Sturmian bounds for H₁₂¹¹⁺ as a twisted hexagonal prism

Nuclei 1–6 (charge 1) are at height z = 1, 2 from the z axis, at azimuths 7.5°, 67.5°, …, 307.5°; nuclei 7–12 (charge 1) are at height z = −1, 2 from the z axis, at azimuths −7.5°, 52.5°, …, 292.5°. They are held fixed. An electron in ℝ³, at distances r₁, …, r₁₂ from them, has H = −½Δ − 1/r₁ − … − 1/r₁₂ in atomic units. We enclose its ground energy E.

Bounds are rounded outwards (lower ones down, upper ones up). Gaps come from the printed bounds.

The point group D₆ makes all 12 sites equivalent. The table gives the distances Rᵢⱼ, the potential of the other charges Zⱼ, and ⟨H⟩ (rounded up) in each nucleus's own 1s orbital. Distances, overlaps and matrices are shown rounded, but used unrounded.
site | to 1–12 | Σ Zⱼ/Rᵢⱼ | 1s energy
1 | 2 (×2), 2.07, 2.52, 3.15, 3.46 (×2), 3.75, 4, 4.20, 4.44 | 3.76 | −4.16
Site 1 gives E ≤ −4.16, and merging all 12 units of charge gives E ≥ −72.

In the inner product of −½Δ + k²/2, k/rᵢ = Σₙ Pᵢₙ/n, where Pᵢₙ projects on the n² Sturmians of shell n about site i (hydrogen orbitals, all with exponent k). So H ≥ −k²/2 exactly when K = Σ ZᵢPᵢₙ/n is at most k (Birman–Schwinger). Past shell N, replacing 1/n by 1/(N+1) raises K and gives a lower bound on E, while replacing it by 0 gives an upper bound. As Σₙ Pᵢₙ = 1, either leaves a finite matrix.

For N = 1, K ≤ 6 + ½Σ ZᵢPᵢ₁, and that sum's nonzero eigenvalues are those of Mᵢⱼ = S(Rᵢⱼ)Zⱼ, with the overlap S(R) = (1+kR)e^(−kR). For a positive v, the top one lies between the least and greatest (Mv)ᵢ/vᵢ (Collatz–Wielandt). At k = 6.6, S(2) = 2.6×10⁻⁵ and the rest are under 0.0005. Each row sums to 1 + 2×2.6×10⁻⁵ + …, which unrounded is at most 1.001. So K ≤ 6 + 1.001/2 ≤ 6.6, and E ≥ −21.78.
For the upper bound, K ≥ Σ ZᵢPᵢ₁. At k = 1.63, S(2) = 0.164, S(2.07) = 0.150, S(2.52) = 0.084, S(3.15) = 0.036, S(3.46) = 0.023, S(3.75) = 0.016, S(4) = 0.011, S(4.20) = 0.0083 and S(4.44) = 0.0059. Each row sums to 1 + 2×0.164 + 0.150 + 0.084 + 0.036 + 2×0.023 + 0.016 + 0.011 + 0.0083 + 0.0059, which unrounded is at least 1.685. So K reaches 1.685 ≥ 1.63, and E ≤ −1.32845.

More shells, with k tuned, give these bounds in interval arithmetic. Only functions invariant under D₆ are needed, as the ground state is positive.
N | functions | tail 12/(N+1) | lower | upper | gap/(−E) | time
1 | 1 | 6 | −21.2 | −1.3 | 402% | 10 ms
2 | 5 | 4 | −10.9 | −2.1 | 178% | 10 ms
3 | 14 | 3 | −7.11 | −2.98 | 83% | 20 ms
4 | 30 | 12/5 | −5.59 | −3.76 | 37% | 10 ms
6 | 91 | 12/7 | −5.01 | −4.72 | 5.9% | 30 ms
8 | 204 | 4/3 | −4.963 | −4.926 | 0.75% | 90 ms
12 | 650 | 12/13 | −4.9526 | −4.9436 | 0.18% | 0.7 s
16 | 1496 | 12/17 | −4.9508 | −4.9474 | 0.069% | 3.8 s
17 | 1785 | 2/3 | −4.9506 | −4.9478 | 0.057% | 6.3 s
From N = 8 to 17 the gap falls like N^−3.4. The upper bound passes site 1's −4.16 by N = 6. An uncertified Ritz calculation in 552 Gaussians gives −4.9495.

A cut only misprices the weight beyond it. Here, uncertified, are the N = 17 trial state's weights ⟨Pᵢₙ⟩ in percent, the Gaussians' ⟨1/rᵢ⟩ = −∂E/∂Zᵢ, and the same derivative of the N = 2 lower bound.
site | n=1 | 2 | 3 | 4 | 5 | 6 | n>6 | ⟨1/rᵢ⟩ | at N=2
1 | 2.8 | 7.6 | 15.5 | 22.4 | 22.0 | 15.8 | 13.9 | 0.450 | 1.81
So ⟨−½Δ⟩ ≈ −4.950 + 12×0.450 ≈ 0.45.

Multiplying every length by t, at N = 12, with the nuclear repulsion U ≥ 22.53/t:
t | E | gap/(−E) | E + U at least
0.25 | [−16.2233, −16.2192] | 0.025% | 73.8
0.5 | [−9.1627, −9.1575] | 0.057% | 35.8
0.75 | [−6.4185, −6.4118] | 0.10% | 23.6
1 | [−4.9526, −4.9436] | 0.18% | 17.5
1.25 | [−4.040, −4.027] | 0.32% | 13.9
1.5 | [−3.418, −3.400] | 0.53% | 11.6
2 | [−2.631, −2.595] | 1.4% | 8.63
E rises with t (Lieb–Simon), so each row's lower bound holds out to the next, starting from −72 at t = 0. That keeps E + U above hydrogen's −0.5 for all t ≤ 2.